Temple and Schur bounds for Cr₃Mn as a butterfly

Site 1 is Mn²⁺ (s = 5/2); sites 2, 3, 4 are Cr³⁺ (s = 3/2). H = Σ J Sᵢ·Sⱼ over 5 bonds (model values, cm⁻¹):
J = 16 on 2–3, 2–4
J = 8 on 1–3
J = 4 on 1–2, 1–4
Bound E(S), the lowest energy of total spin S, and find the ground state's spin.

Bounds are rounded outwards (lower ones down, upper ones up), and the terms of Schur's sum are rounded up. Errors and differences come from the printed numbers.

With S(…) summing spins, H is H₀ = 16 S₂·S(3,4) + 4 S₁·S(2,3,4) plus V = 4 S₁·S₃. If S(3,4) and S(2,3,4) have spins a and b, H₀ has Kambe's levels ε = −8 a(a+1) + 6 b(b+1) + 2 S(S+1) − 47.5. Also 4 S₁·S₃ ≥ −4×(3/2)×(5/2 + 1) = −21.

By Weyl, a sector's nth level is at least its nth ε − 21; ρ is this bound for n = 2. Its first Kambe state has ⟨H⟩ = η ≥ E, where each bond of V adds J × projection factors × the dot product of the groups it joins. V's squared elements w to other states follow from 6j symbols, and only nonzero ones are listed. Temple gives E ≥ η − Σw/(ρ − η) if η < ρ. The Schur complement gives E ≥ L if L < ρ and Σ w/(ε − 21 − L) ≤ η − L.

S = 1, 9 multiplets: (a, b) = (3, 3/2) at ε = −117, (3, 5/2) at −87, (2, 3/2) at −69, (3, 7/2) at −45, …
  η = −117 + 4×(4/5)×(−21/4) = −133.8, and ρ = −108.
  To (3, 5/2) at −87: w = 4²×14/25 = 8.96
  To (2, 3/2) at −69: w = 4²×3087/2000 = 24.696
  To (2, 5/2) at −39: w = 4²×7/500 = 0.224
  Temple: E ≥ −133.8 − 33.88/25.8 ≥ −135.114.
  Schur: L = −134.692 works, as 8.96/26.692 + 24.696/44.692 + 0.224/74.692 ≤ 0.3357 + 0.5526 + 0.003 = 0.8913 ≤ 0.892.

S = 2, 12 multiplets: (a, b) = (3, 3/2) at ε = −109, (2, 1/2) at −79, (3, 5/2) at −79, (2, 3/2) at −61, …
  η = −109 + 4×(4/5)×(−13/4) = −119.4, and ρ = −100.
  To (2, 1/2) at −79: w = 4²×49/20 = 39.2
  To (3, 5/2) at −79: w = 4²×36/25 = 23.04
  To (2, 3/2) at −61: w = 4²×1183/2000 = 9.464
  To (2, 5/2) at −31: w = 4²×9/250 = 0.576
  Temple: E ≥ −119.4 − 72.28/19.4 ≥ −123.126.
  Schur: L = −122.419 works, as 39.2/22.419 + 23.04/22.419 + 9.464/40.419 + 0.576/70.419 ≤ 1.7486 + 1.0277 + 0.2342 + 0.0082 = 3.0187 ≤ 3.019.

Diagonalization certifies −134.47561 ≤ E(1) ≤ −134.47560. Errors from that upper end, relative to η − E ≈ −133.8 + 134.4756 = 0.6756, with Schur and Ritz keeping the lowest Kambe states exactly:
  Weyl: ≥ −138 (522%)
  Temple: ≥ −135.114 (94%)
  1 state: ≥ −134.692 (32%), ≤ −133.8 (100%)
  2 states: ≥ −134.574 (15%), ≤ −134.079 (59%)
  3 states: ≥ −134.4798 (0.62%), ≤ −134.456 (2.9%)
  5 states: ≥ −134.4767 (0.16%), ≤ −134.4706 (0.74%)
  8 states: ≥ −134.47561 (<0.01%), ≤ −134.47558 (<0.01%)
Second-order perturbation theory, −133.8 − 8.96/30 − 24.696/48 − 0.224/78 ≈ −134.616, is too low by 21% of η − E.

For other spins Weyl gives E(3) ≥ −118 from (3, 3/2), E(0) ≥ −112 from (3, 5/2), E(4) ≥ −102 from (3, 3/2), and no less for the rest. So S = 1 is lowest, by between −122.419 + 134.4756 = 12.0566 and −119.4 + 134.47561 = 15.07561 cm⁻¹.